Ground-state bootstrap of three planar rotors with dipole-like coupling

The angles φⱼ have period 2π, and nⱼ = −i ∂/∂φⱼ has no cut-off. H = 0.5n₁² + n₂² + n₃² + V, with
  V = −1.5 cos(φ₁ + φ₂) − 1.5 cos(φ₁ + φ₃) − 0.5 cos(φ₁ − φ₃) − 0.5 cos(φ₁ − φ₂) − 1.5 cos(φ₂ + φ₃) − 0.5 cos(φ₂ − φ₃).
Bound the ground energy E₀ on both sides.

Bounds are rounded outwards (lower ones down, upper ones up). Gaps and growth factors come from the printed numbers.

The ground state is invariant under (φ₁, φ₂, φ₃) → (−φ₁, −φ₂, −φ₃), (φ₁, φ₂, φ₃) → (φ₁ + π, φ₂ + π, φ₃ + π) and (φ₂, φ₃) → (φ₃, φ₂). For an angle θ, write i[H, θ] = 2κm with [θ, m] = i, and V′ = i[m, V]. The stationarity of m sin tθ is the recursion 2κt⟨m cos tθ m⟩ = ⟨V′ sin tθ⟩ − ½κt³⟨cos tθ⟩. For instance, at t = 1:
  θ = φ₁ + φ₂: κ = 1.5, m = (n₁ + 2n₂)/3, V′ = (9 sin(φ₁ + φ₂) + 3 sin(φ₁ + φ₃) + sin(φ₁ − φ₃) − sin(φ₁ − φ₂) + 6 sin(φ₂ + φ₃) + 2 sin(φ₂ − φ₃))/6
    ⟨m cos θ m⟩ = (9 + ⟨cos 2φ₁⟩ − 9⟨cos(φ₁ + φ₂)⟩ + 2⟨cos(φ₁ + φ₃)⟩ + 6⟨cos(φ₁ − φ₃)⟩ − ⟨cos 2φ₂⟩ + ⟨cos(φ₂ + φ₃)⟩ + 3⟨cos(φ₂ − φ₃)⟩ − 9⟨cos(2φ₁ + 2φ₂)⟩ − 3⟨cos(2φ₁ + φ₂ + φ₃)⟩ − ⟨cos(2φ₁ + φ₂ − φ₃)⟩ − 6⟨cos(φ₁ + 2φ₂ + φ₃)⟩ − 2⟨cos(φ₁ + 2φ₂ − φ₃)⟩)/36
  θ = φ₁ − φ₃: κ = 1.5, m = (n₁ − 2n₃)/3, V′ = (3 sin(φ₁ + φ₂) − 3 sin(φ₁ + φ₃) + 3 sin(φ₁ − φ₃) + sin(φ₁ − φ₂) − 6 sin(φ₂ + φ₃) + 2 sin(φ₂ − φ₃))/6
    ⟨m cos θ m⟩ = (3 + 3⟨cos 2φ₁⟩ + 6⟨cos(φ₁ + φ₂)⟩ − 9⟨cos(φ₁ − φ₃)⟩ + 2⟨cos(φ₁ − φ₂)⟩ + 3⟨cos(φ₂ + φ₃)⟩ + ⟨cos(φ₂ − φ₃)⟩ − 3⟨cos 2φ₃⟩ − 3⟨cos(2φ₁ + φ₂ − φ₃)⟩ − 3⟨cos(2φ₁ − 2φ₃)⟩ − ⟨cos(2φ₁ − φ₂ − φ₃)⟩ − 2⟨cos(φ₁ + φ₂ − 2φ₃)⟩ − 6⟨cos(φ₁ − φ₂ − 2φ₃)⟩)/36

For a real periodic F, H is the local energy ε = (H exp F)/exp F plus a positive form in the operators ∂ⱼ − ∂ⱼF. Take
  F = 0.5 cos(φ₁ + φ₂) + 0.5 cos(φ₁ + φ₃) + 0.3 cos(φ₁ − φ₃) + 0.3 cos(φ₁ − φ₂) + 0.3 cos(φ₂ + φ₃) + 0.1 cos(φ₂ − φ₃)
  ∂₁F = −0.5 sin(φ₁ + φ₂) − 0.5 sin(φ₁ + φ₃) − 0.3 sin(φ₁ − φ₃) − 0.3 sin(φ₁ − φ₂)
  ∂₂F = −0.5 sin(φ₁ + φ₂) + 0.3 sin(φ₁ − φ₂) − 0.3 sin(φ₂ + φ₃) − 0.1 sin(φ₂ − φ₃)
  ∂₃F = −0.5 sin(φ₁ + φ₃) + 0.3 sin(φ₁ − φ₃) − 0.3 sin(φ₂ + φ₃) + 0.1 sin(φ₂ − φ₃)
  ε = −0.61 − 0.15 cos 2φ₁ − 0.89 cos(φ₁ + φ₂) − 0.89 cos(φ₁ + φ₃) − 0.23 cos(φ₁ − φ₃) − 0.23 cos(φ₁ − φ₂) + 0.075 cos 2φ₂ − 1.05 cos(φ₂ + φ₃) − 0.47 cos(φ₂ − φ₃) + 0.075 cos 2φ₃ + 0.1875 cos(2φ₁ + 2φ₂) + 0.125 cos(2φ₁ + φ₂ + φ₃) + 0.075 cos(2φ₁ + φ₂ − φ₃) + 0.1875 cos(2φ₁ + 2φ₃) + 0.0675 cos(2φ₁ − 2φ₃) + 0.075 cos(2φ₁ − φ₂ + φ₃) + 0.045 cos(2φ₁ − φ₂ − φ₃) + 0.0675 cos(2φ₁ − 2φ₂) + 0.15 cos(φ₁ + 2φ₂ + φ₃) + 0.05 cos(φ₁ + 2φ₂ − φ₃) + 0.15 cos(φ₁ + φ₂ + 2φ₃) + 0.03 cos(φ₁ + φ₂ − 2φ₃) + 0.05 cos(φ₁ − φ₂ + 2φ₃) + 0.09 cos(φ₁ − φ₂ − 2φ₃) + 0.03 cos(φ₁ − 2φ₂ + φ₃) + 0.09 cos(φ₁ − 2φ₂ − φ₃) + 0.09 cos(2φ₂ + 2φ₃) + 0.01 cos(2φ₂ − 2φ₃)
A sum of squares proves ε ≥ −3.05, so E₀ ≥ −3.05.

At level L, an operator O combines products of up to L of V's exponentials, and of up to L − 1 with one nⱼ. Every state has ⟨O†O⟩ ≥ 0, and the ground state is stationary and has ⟨O†[H, O]⟩ ≥ 0 too. The least and greatest ⟨H⟩ that they allow bound E₀, by exactly checked semidefinite duals. The gap is from the lower bound to the best trial energy, relative to the energy gained from V, −E₀ ≈ 2.56.

L | operators | lower, from ⟨O†O⟩ alone | lower | upper | gap | seconds
1 | 16 | −2.97 | −2.88 | none | 0.12 | 0.2
2 | 94 | −2.606 | −2.5726 | −1.52 | 0.0039 | 7

Trial states give E₀ ≤ −2.502 (a product state) and E₀ ≤ −2.5626 (all |nⱼ| ≤ 9). With constraints left out at level 2:

restriction | lower | distance from the best trial energy grows by
no exponential multiplies an nⱼ | −2.658 | ×9.5
only multiples of one term's angle | −2.582 | ×1.9
no product of two exponentials | −2.620 | ×5.7
no new operator uses φ₁ − φ₃ or φ₁ − φ₂ | −2.588 | ×2.5
no new operator uses φ₂ − φ₃ | −2.575 | ×1.2

The constraints bound other means too. The last two columns are uncertified.

mean of | certified at level 2, with ⟨H⟩ ≤ the trial energy | an optimum of ⟨O†O⟩ ≥ 0 at level 1 | product state
cos(φ₁ − φ₂) | [0.633, 0.661] | 0.65 | 0.69
cos(φ₁ + φ₂) | [0.700, 0.717] | 0.72 | 0.69
cos(φ₂ − φ₃) | [0.589, 0.615] | 0.61 | 0.65
n₁² | [0.758, 0.835] | 0.59 | 0.83
n₁n₂ | [0.077, 0.105] | 0.082 | 0 within 10⁻⁴
n₃² | [0.544, 0.580] | 0.43 | 0.57

Second-order perturbation theory gives −2.292, which is provably too high. The harmonic approximation min V + ½Σω, with min V ≈ −6 and ω ≈ 1.84, 2.45, 3.26, gives −2.225, which is provably too high.